Two-electron density-matrix bounds for CuH₂, (7e, 5o)

The model geometry is C2v, with these bond lengths in Å: each Cu–H 1.53. Angle: H1–Cu–H2 126°. H is the Coulomb Hamiltonian of 7 electrons in the 5 natural orbitals of a ²B₂ CASSCF/cc-pVDZ solution, with 12 inner orbitals (6 a₁, 1 a₂, 3 b₁, 2 b₂) kept full. This finite model is defined by its integrals in double precision, and its lower bounds say nothing about the continuum.

Orbitals (C2v labels; main atomic weights):
1 (a₁): σ(Cu–H); H 1s 69%, Cu 4s 28%
2 (a₁): Cu 3d
3 (b₂): σ(Cu–H); H 1s 78%, Cu 3d 17%
4 (b₂): σ*(Cu–H); Cu 3d 83%, H 1s 15%
5 (a₁): σ*(Cu–H); Cu 4s 56%, H 1s 22%, non-valence 21%

The determinant Φ with occupations |22210⟩ and unpaired spins up lies at −1640.0545 hartree. E is H's lowest doublet eigenvalue, in millihartree (mEh) from there, and −E will be called the correlation energy. How closely does each positivity condition bound E, and what does it forbid?

Energy bounds are rounded outwards (lower ones down, upper ones up). The gaps and percentages that follow come from the printed numbers, and are rounded up where marked ≤ and down where marked ≥.

⟨H⟩ is linear in the one- and two-electron density matrices (the moments), so its minimum under conditions that every state obeys is a lower bound, here certified in interval arithmetic. The minimizing moments are called the optimum. With annihilators a, occupations n = a†a and their total N, ⟨B†B⟩ ≥ 0 for any linear combination B of monomials aa (D), a†a† (Q) or a†a (G). For aaa (T1) or a†aa (T2), the three-electron terms cancel in ⟨B†B + BB†⟩ ≥ 0. With S_z = S = 1/2, the sum rules are ⟨X(N↑ − 4)⟩ = ⟨X(N↓ − 3)⟩ = ⟨XS₊⟩ = 0 for X = 1 or a†a. They fix 6 ↑↑, 12 ↑↓ and 3 ↓↓ electron pairs, and 0, 2 and 1 hole pairs. The 249 distinct moments fill blocks of these sizes.
operators | A₁ | B₂
D, Q, ΔS_z = 0 | 13 | 12
D, Q, ΔS_z = ±1 | 4 | 6
G, ΔS_z = 0 | 26 | 24
G, ΔS_z = ±1 | 13 | 12
T1, ΔS_z = ±1/2 | 24 | 26
T1, ΔS_z = ±3/2 | 4 | 6
T2, ΔS_z = ±1/2 | 87 | 88
T2, ΔS_z = ±3/2 | 24 | 26

H couples Φ by V = 92 mEh to a function with occupations |21121⟩ that lies Δ = 710 above it, so those two alone reach about Δ/2 − √(V² + Δ²/4) = −12. Full CI (20 ²B₂ functions) gives a state Ψ with the leading weights |22210⟩ 0.978, |21121⟩ 0.015, |22012⟩ 0.0027, |20212⟩ 0.0013, |02212⟩ 0.0013, |12121⟩ 0.0011 and occupations 1.996, 1.982, 1.978, 1.016, 0.028. Ψ proves E ≤ −21.1311 and is numerically exact, so a lower bound's gap to that is its own slack. Among cheaper upper bounds, CISD (16 functions) gives −20.72, with excitations counted by orbital occupations.

In the ladder, Pauli caps each spin orbital at one electron. An eigenvalue is the least value of a condition's mean square over B with coefficients of norm 1, and the last column has those below −10⁻⁵ of the next two conditions, at each optimum.
conditions | E ≥ | gap | gap over −E | seconds | eigenvalues
D | −2833 | 2811.8689 | 13307% | 0.02 | Q −1.8, G −5.9
D+Pauli | −2771 | 2749.8689 | 13013% | 0.02 | Q −1.0, G −4.6
DQ | −44.2 | 23.0689 | 109% | 0.03 | G −0.095, T1 −0.097
DG | −27.41 | 6.2789 | 30% | 0.05 | Q −0.016, T1 −0.0088
DQG | −21.687 | 0.5559 | 2.6% | 0.06 | T1 −0.0020, T2 −0.0035
DQG+T1 | −21.1922 | 0.0611 | 0.29% | 0.1 | T2 −0.00032
DQG+T2 | −21.1312 | 0.0001 | ≤ 0.00048% | 0.3 | –
DQG+T1+T2 | −21.1312 | 0.0001 | ≤ 0.00048% | 0.4 | –

D alone lets orbital 2 [Cu 3d] hold 2.76 electrons, and Pauli closes 2.2% of the D gap.

The D+Pauli optimum violates Q, for example on orbitals 3 [σ(Cu–H)] and 4 [σ*(Cu–H)]. For B = a†₃↑a†₄↑, B†B = (1−n₃↑)(1−n₄↑) = 1 − n₃↑ − n₄↑ + n₃↑n₄↑ has the rounded mean 0.000 in Ψ, but −0.977 in that optimum. In all, Q closes 99.2% of the D+Pauli gap. Imposing this inequality alone gains next to nothing. All of Q on these 2 orbitals gives E ≥ −2420, or 13% of the gain from Q.

The DQ optimum violates G, for example on orbitals 2 [Cu 3d], 3 [σ(Cu–H)] and 4, 5 [σ*(Cu–H)]. Take B₁ = a†₅↓a₂↓, B₂ = a†₄↓a₃↓ and B₃ = a†₂↑a₅↑.
rounded mean of | Ψ | DQ
B₁†B₁ = n₂↓(1−n₅↓) = n₂↓ − n₂↓n₅↓ | 0.987 | 0.952
B₂†B₂ = n₃↓(1−n₄↓) = n₃↓ − n₃↓n₄↓ | 0.981 | 0.916
B₃†B₃ = (1−n₂↑)n₅↑ = n₅↑ − n₂↑n₅↑ | 0.010 | 0.046
B₁†B₂ = a†₂↓a₅↓a†₄↓a₃↓ = −a†₂↓a†₄↓a₅↓a₃↓ | −0.003 | 0.009
B₁†B₃ = a†₂↓a₅↓a†₂↑a₅↑ = a†₂↑a†₂↓a₅↓a₅↑ | −0.036 | −0.168
B₂†B₃ = a†₃↓a₄↓a†₂↑a₅↑ = −a†₂↑a†₃↓a₅↑a₄↓ | 0.091 | 0.200
For B = B₁ − B₂ + 4B₃, the last column gives ⟨B†B⟩ = 0.952 + 0.916 + 16×0.046 − 2×0.009 − 8×0.168 − 8×0.200 = −0.358, against 1.118 in Ψ. In all, G closes 98% of the DQ gap. Imposing this 3×3 block alone gives E ≥ −38.58, or 25% of the gain from G. All of G on these 4 orbitals gives E ≥ −23.30, or 93% of that gain.

The DG optimum violates Q, for example on orbitals 2 [Cu 3d] and 5 [σ*(Cu–H)]. Take B₁ = a†₅↑a†₅↓ and B₂ = a†₂↑a†₂↓.
rounded mean of | Ψ | DG
B₁†B₁ = (1−n₅↑)(1−n₅↓) = 1 − n₅↑ − n₅↓ + n₅↑n₅↓ | 0.978 | 0.969
B₂†B₂ = (1−n₂↑)(1−n₂↓) = 1 − n₂↑ − n₂↓ + n₂↑n₂↓ | 0.002 | −0.002
B₁†B₂ = a₅↓a₅↑a†₂↑a†₂↓ = a†₂↑a†₂↓a₅↓a₅↑ | −0.036 | −0.071
The last column's −0.002 for B₂ is already impossible, and the cross term makes it worse. For B = B₁ + 8B₂, ⟨B†B⟩ = 0.969 − 64×0.002 − 16×0.071 = −0.295, against 0.530 in Ψ. In all, Q closes 91% of the DG gap. Imposing this 2×2 block alone gives E ≥ −26.69, or 13% of the gain from Q. All of Q on these 2 orbitals gives E ≥ −26.61, or 14% of that gain.

The DQG optimum violates T1, for example on orbitals 1 [σ(Cu–H)], 2 [Cu 3d], 3 [σ(Cu–H)] and 5 [σ*(Cu–H)]. Take B₁ = a₃↓a₂↓a₂↑, B₂ = a₃↓a₁↓a₁↑ and B₃ = a₅↓a₅↑a₃↓ (braces are anticommutators).
rounded mean of | Ψ | DQG
{B₁†, B₁} = n₂↑n₂↓n₃↓ + (1−n₂↑)(1−n₂↓)(1−n₃↓) = 1 − n₂↑ − n₂↓ − n₃↓ + n₂↑n₂↓ + n₂↑n₃↓ + n₂↓n₃↓ | 0.9803 | 0.9798
{B₂†, B₂} = n₁↑n₁↓n₃↓ + (1−n₁↑)(1−n₁↓)(1−n₃↓) | 0.9795 | 0.9795
{B₃†, B₃} = n₃↓n₅↑n₅↓ + (1−n₃↓)(1−n₅↑)(1−n₅↓) | 0.0027 | 0.0024
{B₁†, B₂} = [n₃↓ + (1−n₃↓)]a†₂↑a†₂↓a₁↓a₁↑ = a†₂↑a†₂↓a₁↓a₁↑ | 0.0013 | 0.0016
{B₁†, B₃} = [n₃↓ + (1−n₃↓)]a†₂↑a†₂↓a₅↓a₅↑ = a†₂↑a†₂↓a₅↓a₅↑ | −0.0361 | −0.0416
{B₂†, B₃} = [n₃↓ + (1−n₃↓)]a†₁↑a†₁↓a₅↓a₅↑ = a†₁↑a†₁↓a₅↓a₅↑ | −0.0353 | −0.0370
For B = B₁ + B₂ + 20B₃, the last column gives ⟨B†B + BB†⟩ = 0.9798 + 0.9795 + 400×0.0024 + 2×0.0016 − 40×0.0416 − 40×0.0370 = −0.2215, against 0.1864 in Ψ. In all, T1 closes 89% of the DQG gap. Imposing this 3×3 block alone gives E ≥ −21.667, or 4.0% of the gain from T1. All of T1 on these 4 orbitals gives E ≥ −21.649, or 7.7% of that gain.

The DQG optimum violates T2, for example on orbitals 2 [Cu 3d] and 5 [σ*(Cu–H)]. For B = a†₅↑a₅↓a₂↓, {B†, B} = n₂↓(1−n₅↑)n₅↓ + (1−n₂↓)n₅↑(1−n₅↓) = n₅↑ − n₂↓n₅↑ + n₂↓n₅↓ − n₅↑n₅↓ has the mean 0.0005 in Ψ, but −0.0012 in that optimum. In all, T2 closes 99.98% of the DQG gap. Imposing this inequality alone gives E ≥ −21.595, or 17% of the gain from T2. All of T2 on these 2 orbitals gives E ≥ −21.590, or 17% of that gain.

The DQG+T1 optimum violates T2, for example on orbitals 1 [σ(Cu–H)], 2 [Cu 3d] and 5 [σ*(Cu–H)]. Take B₁ = a†₅↑a₅↓a₁↓ and B₂ = a†₅↑a₅↓a₂↓.
rounded mean of | Ψ | DQG+T1
{B₁†, B₁} = n₁↓(1−n₅↑)n₅↓ + (1−n₁↓)n₅↑(1−n₅↓) = n₅↑ − n₁↓n₅↑ + n₁↓n₅↓ − n₅↑n₅↓ | 0.00691 | 0.00692
{B₂†, B₂} = n₂↓(1−n₅↑)n₅↓ + (1−n₂↓)n₅↑(1−n₅↓) | 0.00053 | 0.00023
{B₁†, B₂} = [(1−n₅↑)n₅↓ − n₅↑(1−n₅↓)]a†₁↓a₂↓ = −(n₅↑ − n₅↓)a†₁↓a₂↓ | 0.00159 | 0.00166
In the last column the cross term's size exceeds the Cauchy–Schwarz limit √(0.00692×0.00023) = 0.00126. For B = B₁ − 3B₂, ⟨B†B + BB†⟩ = 0.00692 + 9×0.00023 − 6×0.00166 = −0.00097, against 0.00214 in Ψ. In all, T2 closes 99.8% of the DQG+T1 gap. Imposing this 2×2 block alone gives E ≥ −21.1887, or 5.7% of the gain from T2. All of T2 on these 3 orbitals gives E ≥ −21.1840, or 13% of that gain.

The optima's moments, here and above, are uncertified. In this selection, n with no arrow counts both spins, and S is an orbital's spin.
rounded mean of | Ψ | DQG+T1+T2 | DQG+T1 | DQG | DQ
n₁ | 1.996 | 1.996 | 1.995 | 1.995 | 1.989
n₂ | 1.982 | 1.982 | 1.981 | 1.979 | 1.908
n₃ | 1.978 | 1.978 | 1.978 | 1.978 | 1.919
n₄ | 1.016 | 1.016 | 1.017 | 1.018 | 1.083
n₅ | 0.028 | 0.028 | 0.028 | 0.030 | 0.101
a†₅↑a†₅↓a₃↓a₃↑ | −0.052 | −0.052 | −0.052 | −0.055 | −0.058
a†₅↑a†₅↓a₂↓a₂↑ | −0.036 | −0.036 | −0.037 | −0.042 | −0.168
a†₅↑a†₅↓a₁↓a₁↑ | −0.035 | −0.035 | −0.036 | −0.037 | −0.049
S₂·S₅ | −0.011 | −0.011 | −0.011 | −0.011 | −0.020

So −21.1312 ≤ E ≤ −21.1311. CISD provably holds at least 20.72/21.687 ≥ 95.5% of the correlation energy by DQG, and 20.72/21.1312 ≥ 98.0% by DQG+T1+T2.